Linear HeHHe⁴⁺ along a magnetic field of 2.4e10 T

Nuclei of charges 2, 1 and 2 are fixed on the z axis at −0.2, 0 and 0.2, at distances r₁, r₂ and r₃ from the electron. In atomic units the nonrelativistic electron has H = ½(p + A)² − 50000 − 2/r₁ − 1/r₂ − 2/r₃, with A = 50000(−y, x, 0), so B = 100000, and the lowest Landau level is at 0. In the 3D continuum, enclose E, the lowest level with L_z = −1.

Bounds, including those on constants and percentages, are rounded outwards (lower ones down, upper ones up), as are the least and greatest depths. Gaps and percentages come from the printed numbers.

A share 0.0079 of p²/2 holds the united charge's level n = 2 at −3.125/0.0079, and lowers the Landau level by 100000(1 − √0.9921) ≈ 396, so E ≥ −792.

The Landau level n costs 100000n. Let Vₙ(z) be the attraction's element between levels 0 and n. A unit charge at the origin has V₀ = √50000·[(1 − 2ζ²)g + 2ζ]/2, with ζ = √50000·|z| and g = √π exp(ζ²) erfc ζ. That peaks at ½√(50000π) ≤ 199, where (Vₙ/V₀)² = 1/8, 3/64 and 25/1024 for n = 1, 2, 3, and falls as 1/|z| − 0.00002/|z|³. On n ≥ 1, a computed matrix norm gives 1/r ≤ 0.73n√B, so the attraction uses at most 5·0.73/√100000 ≤ 0.012 of those levels' cost. Completing the square on them puts E between the lowest levels of the 1D wells V₀ (of all the nuclei) and
  W = V₀ + Y/0.988,  Y = Σ Vₙχₙ over all n ≥ 1.
Freezing z gives χₙ = Vₙ/(100000n), and Schur's test allows the smoothed χₙ = (100000n + ½p_z²)⁻¹Vₙ. The table's Y is summed from unrounded Vₙ.
z | axial attraction | V₀ | V₁ | V₂ | frozen Y | smoothed Y
0 | ∞ | 218 | 70.1 | 43 | 0.066 | 0.048
0.1 | 36.7 | 36.6 | 0.0431 | 1.5e-4 | 1.9e-8 | 1.9e-8
0.2 | ∞ | 406 | 140 | 86 | 0.26 | 0.19
0.2015 | 1340 | 378 | 115 | 63 | 0.16 | 0.14
0.203 | 677 | 331 | 80.2 | 37 | 0.073 | 0.072
0.206 | 343 | 250 | 37.4 | 12 | 0.015 | 0.018
0.212 | 176 | 158 | 10.2 | 1.6 | 0.0010 | 0.0013
0.23 | 75.7 | 74.3 | 0.955 | 0.035 | 9.1e-6 | 9.7e-6
0.32 | 23.6 | 23.6 | 0.0169 | 4.1e-5 | 2.9e-9 | 2.9e-9

The nodes of u″ = −q²u, q² = 2(depth + ε), count the levels below ε. Take ε = −107.9 with the frozen W's greatest depth in each step, and ε = −49.7 with V₀'s least. Start from u′(0) = 0, by symmetry, and carry q and u′/u unrounded.
z | greatest | q | final u′/u | least | q | final u′/u
0 to 0.02 | 219 | 14.9 | −4.58 | 67.8 | 6.02 | −0.728
0.02 to 0.07 | 68 | 8.93i | −1.07 | 36.9 | 5.06i | 0.545
0.07 to 0.16 | 61.4 | 9.64i | 6.17 | 36.1 | 5.22i | 2.70
0.16 to 0.18 | 107 | 1.34i | 5.52 | 61.1 | 4.77 | 2.13
0.18 to 0.191 | 196 | 13.3 | 3.36 | 106 | 10.6 | 0.867
0.191 to 0.197 | 332 | 21.2 | 0.646 | 195 | 17.0 | −0.879
0.197 to 0.203 | 407 | 24.5 | −2.96 | 331 | 23.7 | −4.30
0.203 to 0.21 | 332 | 21.2 | −6.25 | 180 | 16.1 | −6.32
0.21 to 0.22 | 181 | 12.1 | −8.23 | 104 | 10.4 | −7.92
0.22 to 0.25 | 105 | 2.41i | −10.7 | 48 | 1.84i | −10.2
Beyond 0.25 the depths 48.2 and 0 add a node if u′/u < −10.9 and −9.97. With 0 and 1 nodes in z > 0, −107.9 ≤ E ≤ −49.7.

With fine steps, and χ₁ to χ_N smoothed and used in the trial f(z)(|0⟩ + Σχₙ|n⟩):
N | lower | upper | gap/binding | seconds
0 | −73.172 | −73.158 | 0.019% | 0.9
1 | −73.1708 | −73.1643 | 0.0089% | 0.9
3 | −73.1707 | −73.1653 | 0.0074% | 0.9
10 | −73.1706 | −73.1655 | 0.0070% | 0.9
40 | −73.1706 | −73.1655 | 0.0070% | 0.9
Relative gaps use the electron's binding energy at the best upper bound, 73.1655, or about 1990 eV. The adiabatic approximation, which keeps V₀ alone, has its level between −73.1636 and −73.1587. So the fine steps account for a gap of at most 0.0067%, and that approximation misses between 0.0025% and 0.017% of the binding. The binding energy is overstated 11 times by the shared kinetic energy.

The adiabatic state has ⟨V₀⟩ ≈ 89.6 and √⟨z²⟩ ≈ 0.186 (uncertified), and rms distance from the axis √(4/100000) ≈ 0.00632.

At spacing R the nuclei repel with 6/R:
R | E from | to | total from | to
0.05 | −141.963 | −141.954 | −21.963 | −21.954
0.1 | −103.157 | −103.150 | −43.157 | −43.150
0.15 | −83.846 | −83.840 | −43.846 | −43.840
0.2 | −73.171 | −73.165 | −43.171 | −43.165
0.3 | −63.702 | −63.696 | −43.702 | −43.696
0.4 | −60.637 | −60.631 | −45.637 | −45.631
0.8 | −57.776 | −57.770 | −50.276 | −50.270
So among equal spacings the total has a local minimum between R = 0.1 and 0.2. A lone He⁺ with L_z = −1 has its lowest level between −55.260 and −55.254, below every total here.